A quantum dot of 21 unit cubes in three layers

Layer 1:
A B · ·
C D E F
G H I J

Layer 2:
· K · ·
L M · ·
N O · ·

Layer 3:
· P · ·
Q R S ·
T U · ·

Layers are stacked along z, with x to the right and y up the page. Bound the lowest eigenvalue λ of the continuum −∇² in the union of A to U, with ψ = 0 on its surface. Then bound the probabilities of some well-occupied cubes.

Bounds, including those on probabilities, are rounded outwards (lower ones down, upper ones up). Gaps and the probabilities' ranges come from the printed bounds.

Enlarging the dot lowers λ, so the enclosing 4×3×3 box gives λ ≥ π²(1/16 + 1/9 + 1/9) ≥ 2.810. The ball of the same volume 21, with a radius just under 1.7115, lies lower too (Faber–Krahn), so λ ≥ π²/1.7115² ≥ 3.369. Along a wall-to-wall chord of length ℓ, the kinetic energy is at least π²/ℓ² per unit probability. Summed over the axis-parallel chords through a point, 1/ℓ² is 1/16 + 1/9 + 1/9 = 41/144 in C, D, G and H; 1/9 + 1/9 + 1/9 = 1/3 in R; 1/9 + 1/9 + 1/4 = 17/36 in B, M, O, Q and U; 1/9 + 1/4 + 1/4 = 11/18 in L, N and T; 1/9 + 1/9 + 1 = 11/9 in K and P; 1/16 + 1/4 + 1 = 21/16 in E, F, I and J; and no less in A and S. So λ ≥ 41π²/144 ≥ 2.810.

A plane section, which costs at least its own lowest level (certified separately), can replace two of the chords. Each cube then pays for its section and for the chord normal to it.

normal | sections and their lower bounds | a cheapest cube | λ ≥
x | BDHKMOPRU 2.19; ACGLNQT 3.47; EI, FJ 12.33; S 19.73 | D: 2.19 + π²/16 | 2.80
y | CDEFLMQRS 3.40; GHIJNOTU 3.47; ABKP 9.35 | C: 3.40 + π²/9 | 4.49
z | ABCDEFGHIJ 2.53; PQRSTU 4.31; KLMNO 4.69 | B: 2.53 + π²/9 | 3.62

The inscribed 2×2×3 box CDGHLMNOQRTU gives λ ≤ 11π²/18 ≤ 6.032. A better trial state mixes the normalized ground states of four boxes, each extended by zero: u₁ on CDGHLMNOQRTU (2×2×3, level 6.032), u₂ on BDHKMOPRU (1×3×3, level 12.07), u₃ on CDEFGHIJ (4×2×1, level 12.96) and u₄ on ABCDGH (2×3×1, level 13.44). Where they overlap, (∫uᵢuⱼ, ∫∇uᵢ·∇uⱼ) is (0.486, 2.27) for u₁u₂; (0.214, 0.899) for u₁u₃; (0.290, 1.36) for u₁u₄; (0.168, 0.473) for u₂u₃; (0.214, 1.01) for u₂u₄; (0.486, 5.64) for u₃u₄. These are rounded to the safe side, and ψ = 20u₁ + 2u₂ + u₃ + u₄ has ∫ψ² ≥ 467.54 and ∫|∇ψ|² ≤ 2776.652, so λ ≤ 5.939.

Hersch's method gives each shared face its own number p, and adds p∫ψ² over that face to the energy on one side and −p∫ψ² on the other, which changes nothing in total. Each cube then separates into intervals with these Robin coefficients at their ends (∞ at walls), and λ is at least the lowest cube's level. The table gives each interval's two coefficients and its ground state, with rounded constants and coordinates measured within the cube, and adds up the exact levels, each rounded down.

cube | x ends: ground state | y | z | level ≥
A | (∞, −1.2): sinh(0.790x) | (−2, ∞): sinh(1.92(1−y)) | (∞, ∞): sin(πz) | −0.63 − 3.67 + 9.86 = 5.56
B | (1.2, ∞): sin(2.09(1−x)) | (−1.6, ∞): sinh(1.43(1−y)) | (∞, 0.3): sin(1.74z) | 4.37 − 2.04 + 3.03 = 5.36
C | (∞, −0.2): sin(1.43x) | (0.2, 2): sin(1.20(1−y) + 0.54) | (∞, −0.3): sin(1.35z) | 2.05 + 1.43 + 1.82 = 5.30
D | (0.2, 2.8): sin(1.29(1−x) + 0.43) | (0.3, 1.6): cos(1.18y − 0.25) | (∞, −0.1): sin(1.50z) | 1.66 + 1.39 + 2.26 = 5.31
E | (−2.8, 2.6): cosh(2.80(1−x) + 1.6) | (0.5, ∞): sin(1.84(1−y)) | (∞, ∞): sin(πz) | −7.85 + 3.37 + 9.86 = 5.38
F | (−2.6, ∞): sinh(2.57(1−x)) | (−0.1, ∞): sin(1.50(1−y)) | (∞, ∞): sin(πz) | −6.61 + 2.26 + 9.86 = 5.51
G | (∞, −0.1): sin(1.50x) | (∞, −0.2): sin(1.43y) | (∞, −0.6): sin(1.05z) | 2.26 + 2.05 + 1.10 = 5.41
H | (0.1, 2.4): sin(1.19(1−x) + 0.46) | (∞, −0.3): sin(1.35y) | (∞, −0.2): sin(1.43z) | 1.42 + 1.82 + 2.05 = 5.29
I | (−2.4, 2.7): sinh(2.40(1−x) + 1.4) | (∞, −0.5): sin(1.17y) | (∞, ∞): sin(πz) | −5.75 + 1.35 + 9.86 = 5.46
J | (−2.7, ∞): sinh(2.67(1−x)) | (∞, 0.1): sin(1.63y) | (∞, ∞): sin(πz) | −7.16 + 2.66 + 9.86 = 5.36
K | (∞, ∞): sin(πx) | (−2.2, ∞): sinh(2.14(1−y)) | (−0.3, 0.5): sin(0.216(1−z) + 0.41) | 9.86 − 4.58 + 0.04 = 5.32
L | (∞, −0.4): sin(1.26x) | (0.2, ∞): sin(1.69(1−y)) | (0.3, 0.7): cos(0.945z − 0.31) | 1.59 + 2.85 + 0.89 = 5.33
M | (0.4, ∞): sin(1.79(1−x)) | (0.3, 2.2): sin(1.28(1−y) + 0.53) | (0.1, 0.4): cos(0.679z − 0.15) | 3.20 + 1.62 + 0.46 = 5.28
N | (∞, −0.1): sin(1.50x) | (∞, −0.2): sin(1.43y) | (0.6, 0.7): cos(1.08z − 0.51) | 2.26 + 2.05 + 1.16 = 5.47
O | (0.1, ∞): sin(1.63(1−x)) | (∞, −0.3): sin(1.35y) | (0.2, 0.7): cos(0.889z − 0.22) | 2.66 + 1.82 + 0.78 = 5.26
P | (∞, ∞): sin(πx) | (−2.4, ∞): sinh(2.36(1−y)) | (−0.5, ∞): sin(1.17(1−z)) | 9.86 − 5.56 + 1.35 = 5.65
Q | (∞, −0.3): sin(1.35x) | (0.1, ∞): sin(1.63(1−y)) | (−0.7, ∞): sin(0.921(1−z)) | 1.82 + 2.66 + 0.84 = 5.32
R | (0.3, 3.8): sin(1.42(1−x) + 0.36) | (0.3, 2.4): sin(1.30(1−y) + 0.50) | (−0.4, ∞): sin(1.26(1−z)) | 2.01 + 1.69 + 1.59 = 5.29
S | (−3.8, ∞): sinh(3.80(1−x)) | (∞, ∞): sin(πy) | (∞, ∞): sin(πz) | −14.42 + 9.86 + 9.86 = 5.30
T | (∞, −0.1): sin(1.50x) | (∞, −0.1): sin(1.50y) | (−0.7, ∞): sin(0.921(1−z)) | 2.26 + 2.26 + 0.84 = 5.36
U | (0.1, ∞): sin(1.63(1−x)) | (∞, −0.3): sin(1.35y) | (−0.7, ∞): sin(0.921(1−z)) | 2.66 + 1.82 + 0.84 = 5.32

Hence λ ≥ 5.26, set by O, which beats the planes' 4.49. Subdividing tightens this. Each row below uses the optimal p on its grid for the lower bound, and Rayleigh–Ritz with piecewise triquadratic functions for the upper one. Graded parts grow as 1:3:5 from both ends.

parts per side | numbers p | functions | lower | upper | gap/upper | time
1 | 34 | 73 | 5.34 | 5.70 | 6.3% | 10 ms
2 equal | 388 | 923 | 5.43 | 5.62 | 3.4% | 70 ms
4 equal | 3568 | 8983 | 5.511 | 5.599 | 1.6% | 1.2 s
4 graded | 3568 | 8983 | 5.534 | 5.594 | 1.1% | 1.1 s
6 graded | 12564 | 32243 | 5.559 | 5.590 | 0.55% | 12 s

Add a potential ±v where the ground state has probability P. As a trial state it gives λ(±v) ≤ λ ± vP, so with λ ≤ 5.590, Hersch's lower bounds on λ(+v) and λ(−v) confine P.

place | v | λ(+v) ≥ | λ(−v) ≥ | proved range of P | best trial state
M | 2 | 5.864 | 5.116 | 13.7% to 23.7% | 18.2%
L | 2 | 5.780 | 5.226 | 9.5% to 18.2% | 13.8%
O | 2 | 5.757 | 5.251 | 8.3% to 17.0% | 12.8%